Effective mass along ∇x from the ground state's density, in a simple cubic lattice with space group P4̄3m

In the infinite continuum, H = −∇² + (∇²√ρ)/√ρ has ground state √ρ, where

ρ = 1 + 0.7 C₁ + 0.4 C₂
C₁ = cos x cos y cos z
C₂ = sin 2x sin y sin z + cyclic

For small k along ∇x the lowest band is φ|k|². Bound φ = m/m*, which is also a mean-field condensate's superfluid fraction at this density. “+ cyclic” adds the two images, under x → y → z → x, of all the terms before it in its sum.

Bounds are rounded outwards (lower ones down, upper ones up). Percentages come from the printed numbers.

For periodic u, the state √ρ exp(iκ(x + u)) has energy κ²J, where J = ⟨ρ|∇(x + u)|²⟩ is a mean over the cell. The best u is exact to order κ², so φ = min J. Subdividing the cell proves 0.11 ≤ ρ ≤ 1.89, so φ ≥ 0.11. By Cauchy–Schwarz, any conserved current also gives a lower bound. A uniform one gives φ ≥ 1/⟨1/ρ⟩ ≥ 0.84, and straight streamlines (Leggett) the mean of each line's harmonic mean, φ ≥ 0.85. At fixed x, ρ averages to 1, so no u(x) improves on φ ≤ 1.

Any u has a residual r = ∇·ρ∇(x + u), and correcting it would lower J by exactly ⟨r (−∇·ρ∇)⁻¹ r⟩. Replacing ρ there by its extremes puts the minimum between J − R/0.11 and J − R/1.89, where R = ⟨r (−∇²)⁻¹ r⟩. These 28 waves are needed, with −∇²f = tf:

wave | t | mean square
f₁ = sin x cos y cos z | 3 | 1/8
f₂ = cos 2x sin y sin z | 6 | 1/8
f₃ = cos x sin 2y sin z + cos x sin y sin 2z | 6 | 1/4
f₄ = sin x cos y + sin x cos z | 2 | 1/2
f₅ = sin 2x | 4 | 1/2
f₆ = sin 2y sin z + sin y sin 2z | 5 | 1/2
f₇ = sin 2x cos y cos z | 6 | 1/8
f₈ = sin x cos 2y cos z + sin x cos y cos 2z | 6 | 1/4
f₉ = sin 2x cos 2y + sin 2x cos 2z | 8 | 1/2
f₁₀ = cos 2x sin 2y sin z + cos 2x sin y sin 2z | 9 | 1/4
f₁₁ = cos x sin 2y sin 2z | 9 | 1/8
f₁₂ = sin 3x cos y + sin 3x cos z | 10 | 1/2
f₁₃ = sin x cos 3y + sin x cos 3z | 10 | 1/2
f₁₄ = sin 2x cos 2y cos 2z | 12 | 1/8
f₁₅ = sin 3y sin 2z + sin 2y sin 3z | 13 | 1/2
f₁₆ = sin 3x cos 2y cos z + sin 3x cos y cos 2z | 14 | 1/4
f₁₇ = sin 2x cos 3y cos z + sin 2x cos y cos 3z | 14 | 1/4
f₁₈ = sin x cos 3y cos 2z + sin x cos 2y cos 3z | 14 | 1/4
f₁₉ = sin 4x | 16 | 1/2
f₂₀ = cos 3x sin 2y sin 2z | 17 | 1/8
f₂₁ = cos 2x sin 3y sin 2z + cos 2x sin 2y sin 3z | 17 | 1/4
f₂₂ = sin 3x cos 3y + sin 3x cos 3z | 18 | 1/2
f₂₃ = sin 4x cos 2y + sin 4x cos 2z | 20 | 1/2
f₂₄ = sin 2x cos 4y + sin 2x cos 4z | 20 | 1/2
f₂₅ = sin 3x cos 3y cos 2z + sin 3x cos 2y cos 3z | 22 | 1/4
f₂₆ = sin 2x cos 3y cos 3z | 22 | 1/8
f₂₇ = sin 4x cos 2y cos 2z | 24 | 1/8
f₂₈ = sin 2x cos 4y cos 2z + sin 2x cos 2y cos 4z | 24 | 1/4

∇x·∇C₁ = −f₁ and ∇x·∇C₂ = 2 f₂ + f₃. So u = 0 has r = −0.7 f₁ + 0.8 f₂ + 0.4 f₃ and R = 0.7²×(1/8)/3 + 0.8²×(1/8)/6 + 0.4²×(1/4)/6 ≈ 0.04042, giving 0.632 ≤ φ ≤ 0.979, which gains nothing from below. Next vary u in f₁, f₂ and f₃.

−∇·(C₁∇f₁) = (1/4) f₅ + (1/2) f₉ + (3/4) f₁₄
−∇·(C₂∇f₁) = (1/8) f₆ − (3/8) f₁₀ + (3/8) f₁₁ + (5/8) f₁₅ − (7/8) f₂₀ − (7/8) f₂₁
−∇·(C₁∇f₂) = (3/4) f₁₁ + (5/4) f₂₀
−∇·(C₂∇f₂) = −(1/8) f₄ + (3/8) f₈ + (5/8) f₁₂ + (5/8) f₁₃ − (7/8) f₁₆ − (7/8) f₁₈ + f₁₉ − (9/8) f₂₂ − (5/4) f₂₃ + (11/8) f₂₅ + (3/2) f₂₇
−∇·(C₁∇f₃) = (1/2) f₆ + (3/4) f₁₀ + f₁₅ + (5/4) f₂₁
−∇·(C₂∇f₃) = (1/8) f₄ + (1/2) f₅ + (3/4) f₇ − (3/8) f₈ − (1/2) f₉ + (5/8) f₁₂ − (5/8) f₁₃ − (7/8) f₁₆ − (7/4) f₁₇ + (7/8) f₁₈ − (9/8) f₂₂ − (5/4) f₂₄ + (11/8) f₂₅ + (11/4) f₂₆ + (3/2) f₂₈

With coefficients c₁, c₂ and c₃, J = 1 + 0.175 c₁ − 0.2 c₂ − 0.2 c₃ + 0.375 c₁² + 0.75 c₂² + 1.5 c₃². Near its minimum, u = −0.23 f₁ + 0.13 f₂ + 0.07 f₃ has J ≈ 0.9596 and
r = −0.01 f₁ + 0.02 f₂ − 0.02 f₃ + 0.003 f₄ + 0.02625 f₅ − 0.013 f₆ − 0.021 f₇ − 0.009 f₈ + 0.0945 f₉ − 0.07125 f₁₀ − 0.03375 f₁₁ − 0.05 f₁₂ − 0.015 f₁₃ + 0.12075 f₁₄ + 0.0085 f₁₅ + 0.07 f₁₆ + 0.049 f₁₇ + 0.021 f₁₈ − 0.052 f₁₉ − 0.19425 f₂₀ − 0.14175 f₂₁ + 0.09 f₂₂ + 0.065 f₂₃ + 0.035 f₂₄ − 0.11 f₂₅ − 0.077 f₂₆ − 0.078 f₂₇ − 0.042 f₂₈.
Then R ≈ 0.00253 (its largest parts being 22% from f₉, 12% from f₂₁ and 11% from f₂₀), so 0.936 ≤ φ ≤ 0.959. The best u has the symmetry of ∇x·∇ρ, and all such waves up to a cutoff give:

symmetrized waves in u | J ≤ | φ ≥ | φ ≤ | width/(1 − φ) | time
13 with t ≤ 6 | 0.960 | 0.937 | 0.959 | 51% | 1 ms
29 with t ≤ 12 | 0.959 | 0.944 | 0.958 | 32% | 1 ms
65 with t ≤ 21 | 0.9570 | 0.9536 | 0.9568 | 7.3% | 2 ms
148 with t ≤ 38 | 0.95655 | 0.95594 | 0.95652 | 1.3% | 4 ms
326 with t ≤ 67 | 0.956462 | 0.956397 | 0.956458 | 0.14% | 8 ms
516 with t ≤ 91 | 0.956454 | 0.956434 | 0.956452 | 0.041% | 17 ms

So 1.045530 ≤ m*/m ≤ 1.045551. The table's percentages take 1 − φ as 0.043548. Second order in ρ − 1 gives 1 − 0.04042, which is provably too high, by about 7.2% of 1 − φ.

Changing the modulation gives:

ρ | second order | certified φ
1 + 0.35 C₁ + 0.2 C₂ | 0.9899 | [0.9897, 0.9898]
1 + 0.4 C₂ | 0.9800 | [0.9787, 0.9788]
1 + 0.7 C₁ | 0.9796 | [0.9786, 0.9787]